Three-index conditions on a few orbitals: quartet BeC⁺, (5e, 8o)

The bond length is set to 1.59 Å. H is the Coulomb Hamiltonian of 5 electrons in the 8 natural orbitals of a ⁴A₂ CASSCF/cc-pVTZ solution, with 2 inner orbitals (2 a₁) kept full. This finite model is defined by its integrals in double precision, and its lower bounds say nothing about the continuum.

Orbitals (C2v labels; main atomic weights; outer means beyond the valence shells):
1 (a₁): σ; C 2s 70%, Be 2s 15%
2 (a₁): σ on C; C 2p 71%, C 2s 22%
3 (b₁), 4 (b₂): C 2pπ
5 (b₁), 6 (b₂): π*; Be 2p 68%, C 2p 10%, non-valence 22%
7 (a₁): σ*; Be 2s 42%, Be 2p 16%, non-valence 17%
8 (a₁): outer C sσ

The determinant Φ with occupations |21110000⟩ and unpaired spins up lies at −52.0419 hartree. E is H's lowest quartet eigenvalue, in millihartree (mEh) from there, and −E will be called the correlation energy. On which orbitals must T1 and T2′ be imposed to mend the DQG lower bound?

Energy bounds are rounded outwards (lower ones down, upper ones up). The gaps and percentages that follow come from the printed numbers.

⟨H⟩ is linear in the one- and two-electron density matrices (the moments), so its minimum under conditions that every state obeys is a lower bound, here certified in interval arithmetic. The minimizing moments are called the optimum. With annihilators a, occupations n = a†a and their total N, ⟨B†B⟩ ≥ 0 for any linear combination B of monomials aa (D), a†a† (Q) or a†a (G). For aaa (T1) or a†aa (T2), the three-electron terms cancel in ⟨B†B + BB†⟩ ≥ 0. T2′ is ⟨B†B + CC†⟩ ≥ 0, where C is of type a†aa and B adds single annihilators to it. With S_z = S = 3/2, the sum rules are ⟨X(N↑ − 4)⟩ = ⟨X(N↓ − 1)⟩ = ⟨XS₊⟩ = 0 for X = 1 or a†a.

Full CI (144 ⁴A₂ functions) gives a state Ψ with the leading weights |21110000⟩ 0.962, |21001100⟩ 0.0045, |12100100⟩ 0.0034, |12011000⟩ 0.0034, |10211000⟩ 0.0032, |10120100⟩ 0.0032 and occupations 1.968, 0.994, 0.989, 0.989, 0.019, 0.019, 0.018, 0.005. Ψ proves E ≤ −52.0266 and is numerically exact, so a lower bound's gap to that is its own slack. DQG gives E ≥ −53.425 in 0.5 s, a gap of 1.3984 mEh, or 2.7% of the correlation energy.

Restricted to k orbitals, T1 and T2′ are matrices with one row for each operator, or C(2k,3) + 2k C(2k,2) + 2k rows. The DQG optimum, with (uncertified) occupations 1.966, 0.994, 0.989, 0.989, 0.019, 0.019, 0.019, 0.005, violates them by over 10⁻⁵ on 0 of the 28 pairs, 2 of the 56 triples and 20 of the 70 quadruples of orbitals. An eigenvalue is the least value of a condition's mean square over B with coefficients of norm 1. Each line below adds the conditions on one of the most violated sets to DQG, or on all sets of a size at once, as separate matrices.
orbitals | rows | lowest eigenvalue | E ≥ | DQG gap closed
{1,2,8} | 116 | −0.00071 | −53.377 | 3.4%
{1,7,8} | 116 | −0.00005 | −53.425 | 0%
{1,2,7,8} | 288 | −0.00086 | −53.320 | 7.5%
{1,2,4,8} | 288 | −0.00073 | −53.372 | 3.8%
{1,2,3,8} | 288 | −0.00073 | −53.373 | 3.7%
{1,2,5,8} | 288 | −0.00073 | −53.373 | 3.7%
all pairs | 896 | – | −53.425 | 0%
all triples | 6496 | – | −53.377 | 3.4%

Now grow the best of those quadruples, 1 [σ], 2 [σ on C], 7 [σ*] and 8 [outer C sσ], by adding each time the orbital that exposes the lowest eigenvalue. The DQG optimum violates T2′ on the set. Take B₁ = a†₁↓a₈↑a₂↑ and B₂ = a†₁↓a₈↑a₁↑ (braces are anticommutators).
rounded mean of | Ψ | DQG
{B₁†, B₁} = (1−n₁↓)n₂↑n₈↑ + n₁↓(1−n₂↑)(1−n₈↑) = n₁↓ − n₁↓n₂↑ − n₁↓n₈↑ + n₂↑n₈↑ | 0.00400 | 0.00362
{B₂†, B₂} = n₁↑(1−n₁↓)n₈↑ + (1−n₁↑)n₁↓(1−n₈↑) | 0.00244 | 0.00179
{B₁†, B₂} = [(1−n₁↓)n₈↑ − n₁↓(1−n₈↑)]a†₂↑a₁↑ = −(n₁↓ − n₈↑)a†₂↑a₁↑ | −0.00252 | −0.00279
In the last column the cross term's size exceeds the Cauchy–Schwarz limit √(0.00362×0.00179) = 0.00255. For B = 2B₁ + 3B₂, ⟨B†B + BB†⟩ = 4×0.00362 + 9×0.00179 − 12×0.00279 = −0.00289, against 0.00772 in Ψ. With 288 rows on {1,2,7,8} (0.8 s), E ≥ −53.320: 7.5% of the DQG gap is closed.

Adding orbital 3, 4, 5 or 6 would expose an eigenvalue of −0.00008, −0.00008, −0.00027 or −0.00027, so 5 [π*] is next. With 580 rows on {1,2,5,7,8} (1.1 s), E ≥ −53.275: 11% of the DQG gap is closed.

Adding orbital 3, 4 or 6 would expose an eigenvalue of −0.0010, −0.00008 or −0.00059, so 3 [C 2pπ] is next. The previous optimum violates T1 on the enlarged set. Take B₁ = a₇↑a₅↑a₃↓, B₂ = a₇↑a₅↓a₅↑ and B₃ = a₅↑a₃↑a₁↓.
rounded mean of | Ψ | optimum
{B₁†, B₁} = n₃↓n₅↑n₇↑ + (1−n₃↓)(1−n₅↑)(1−n₇↑) = 1 − n₃↓ − n₅↑ − n₇↑ + n₃↓n₅↑ + n₃↓n₇↑ + n₅↑n₇↑ | 0.97382 | 0.97352
{B₂†, B₂} = n₅↑n₅↓n₇↑ + (1−n₅↑)(1−n₅↓)(1−n₇↑) | 0.97376 | 0.97347
{B₃†, B₃} = n₁↓n₃↑n₅↑ + (1−n₁↓)(1−n₃↑)(1−n₅↑) | 0.00080 | 0.00060
{B₁†, B₂} = −[n₅↑n₇↑ − (1−n₅↑)(1−n₇↑)]a†₃↓a₅↓ = (1 − n₅↑ − n₇↑)a†₃↓a₅↓ | 0.00003 | 0.00005
{B₁†, B₃} = −[n₅↑ + (1−n₅↑)]a†₃↓a†₇↑a₃↑a₁↓ = −a†₃↓a†₇↑a₃↑a₁↓ | −0.01997 | −0.02169
{B₂†, B₃} = [n₅↑ + (1−n₅↑)]a†₅↓a†₇↑a₃↑a₁↓ = a†₅↓a†₇↑a₃↑a₁↓ | −0.01691 | −0.01942
For B = B₁ + B₂ + 36B₃, the last column gives ⟨B†B + BB†⟩ = 0.97352 + 0.97347 + 1296×0.00060 + 2×0.00005 − 72×0.02169 − 72×0.01942 = −0.23523, against 0.32908 in Ψ.
The previous optimum violates T2′ on the enlarged set. Take B₁ = a†₅↓a₃↑a₁↑, B₂ = a†₃↓a₃↑a₂↑ and B₃ = a†₁↓a₅↑a₃↑.
rounded mean of | Ψ | optimum
{B₁†, B₁} = n₁↑n₃↑(1−n₅↓) + (1−n₁↑)(1−n₃↑)n₅↓ = n₅↓ + n₁↑n₃↑ − n₁↑n₅↓ − n₃↑n₅↓ | 0.98032 | 0.98028
{B₂†, B₂} = n₂↑n₃↑(1−n₃↓) + (1−n₂↑)(1−n₃↑)n₃↓ | 0.97317 | 0.97236
{B₃†, B₃} = (1−n₁↓)n₃↑n₅↑ + n₁↓(1−n₃↑)(1−n₅↑) | 0.00388 | 0.00378
{B₁†, B₂} = −[n₃↑ + (1−n₃↑)]a†₁↑a†₃↓a₅↓a₂↑ = −a†₁↑a†₃↓a₅↓a₂↑ | −0.00128 | −0.00138
{B₁†, B₃} = [n₃↑ + (1−n₃↑)]a†₁↑a†₁↓a₅↓a₅↑ = a†₁↑a†₁↓a₅↓a₅↑ | −0.02199 | −0.02304
{B₂†, B₃} = [n₃↑ + (1−n₃↑)]a†₁↓a†₂↑a₅↑a₃↓ = a†₁↓a†₂↑a₅↑a₃↓ | 0.05592 | 0.05757
For B = B₁ − 2B₂ + 33B₃, the last column gives ⟨B†B + BB†⟩ = 0.98028 + 4×0.97236 + 1089×0.00378 + 4×0.00138 − 66×0.02304 − 132×0.05757 = −0.12822, against 0.27066 in Ψ. With 1,024 rows on {1,2,3,5,7,8} (3.2 s), E ≥ −53.080: 25% of the DQG gap is closed.

Adding orbital 4 or 6 would expose an eigenvalue of −0.00032 or −0.00044, so 6 [π*] is next. With 1,652 rows on {1,2,3,5,6,7,8} (3.7 s), E ≥ −52.871: 40% of the DQG gap is closed.

Orbital 4 [C 2pπ] comes last. The previous optimum violates T1 on the enlarged set. Take B₁ = a₇↑a₆↑a₄↓, B₂ = a₇↑a₆↓a₆↑ and B₃ = a₆↑a₄↑a₁↓.
rounded mean of | Ψ | optimum
{B₁†, B₁} = n₄↓n₆↑n₇↑ + (1−n₄↓)(1−n₆↑)(1−n₇↑) = 1 − n₄↓ − n₆↑ − n₇↑ + n₄↓n₆↑ + n₄↓n₇↑ + n₆↑n₇↑ | 0.97382 | 0.97358
{B₂†, B₂} = n₆↑n₆↓n₇↑ + (1−n₆↑)(1−n₆↓)(1−n₇↑) | 0.97376 | 0.97349
{B₃†, B₃} = n₁↓n₄↑n₆↑ + (1−n₁↓)(1−n₄↑)(1−n₆↑) | 0.00080 | 0.00051
{B₁†, B₂} = −[n₆↑n₇↑ − (1−n₆↑)(1−n₇↑)]a†₄↓a₆↓ = (1 − n₆↑ − n₇↑)a†₄↓a₆↓ | −0.00003 | −0.00004
{B₁†, B₃} = −[n₆↑ + (1−n₆↑)]a†₄↓a†₇↑a₄↑a₁↓ = −a†₄↓a†₇↑a₄↑a₁↓ | −0.01997 | −0.02221
{B₂†, B₃} = [n₆↑ + (1−n₆↑)]a†₆↓a†₇↑a₄↑a₁↓ = a†₆↓a†₇↑a₄↑a₁↓ | 0.01691 | 0.01813
For B = B₁ − B₂ + 35B₃, the last column gives ⟨B†B + BB†⟩ = 0.97358 + 0.97349 + 1225×0.00051 + 2×0.00004 − 70×0.02221 − 70×0.01813 = −0.25190, against 0.34604 in Ψ.
The previous optimum violates T2′ on the enlarged set. Take B₁ = a†₆↓a₄↑a₁↑, B₂ = a†₄↓a₄↑a₂↑ and B₃ = a†₁↓a₆↑a₄↑.
rounded mean of | Ψ | optimum
{B₁†, B₁} = n₁↑n₄↑(1−n₆↓) + (1−n₁↑)(1−n₄↑)n₆↓ = n₆↓ + n₁↑n₄↑ − n₁↑n₆↓ − n₄↑n₆↓ | 0.98032 | 0.97992
{B₂†, B₂} = n₂↑n₄↑(1−n₄↓) + (1−n₂↑)(1−n₄↑)n₄↓ | 0.97317 | 0.97266
{B₃†, B₃} = (1−n₁↓)n₄↑n₆↑ + n₁↓(1−n₄↑)(1−n₆↑) | 0.00388 | 0.00362
{B₁†, B₂} = −[n₄↑ + (1−n₄↑)]a†₁↑a†₄↓a₆↓a₂↑ = −a†₁↑a†₄↓a₆↓a₂↑ | 0.00128 | 0.00134
{B₁†, B₃} = [n₄↑ + (1−n₄↑)]a†₁↑a†₁↓a₆↓a₆↑ = a†₁↑a†₁↓a₆↓a₆↑ | −0.02199 | −0.02254
{B₂†, B₃} = [n₄↑ + (1−n₄↑)]a†₁↓a†₂↑a₆↑a₄↓ = a†₁↓a†₂↑a₆↑a₄↓ | −0.05592 | −0.05714
For B = B₁ + 2B₂ + 32B₃, the last column gives ⟨B†B + BB†⟩ = 0.97992 + 4×0.97266 + 1024×0.00362 + 4×0.00134 − 64×0.02254 − 128×0.05714 = −0.17368, against 0.28612 in Ψ. With 2,496 rows on {1,2,3,4,5,6,7,8} (9.8 s), E ≥ −52.0353: 99.4% of the DQG gap is closed, and 0.0087 mEh (0.017% of the correlation energy) is left.

Leaving one orbital out loses part of the full gain, from DQG to T1 and T2′ on all orbitals:
orbital | occupation in Ψ | E ≥ | share of the full gain lost
1 [σ] | 1.968 | −53.192 | 83%
2 [σ on C] | 0.994 | −53.019 | 71%
3 [C 2pπ] | 0.989 | −52.871 | 60%
4 [C 2pπ] | 0.989 | −52.871 | 60%
5 [π*] | 0.019 | −52.917 | 63%
6 [π*] | 0.019 | −52.917 | 63%
7 [σ*] | 0.018 | −53.139 | 79%
8 [outer C sσ] | 0.005 | −52.879 | 61%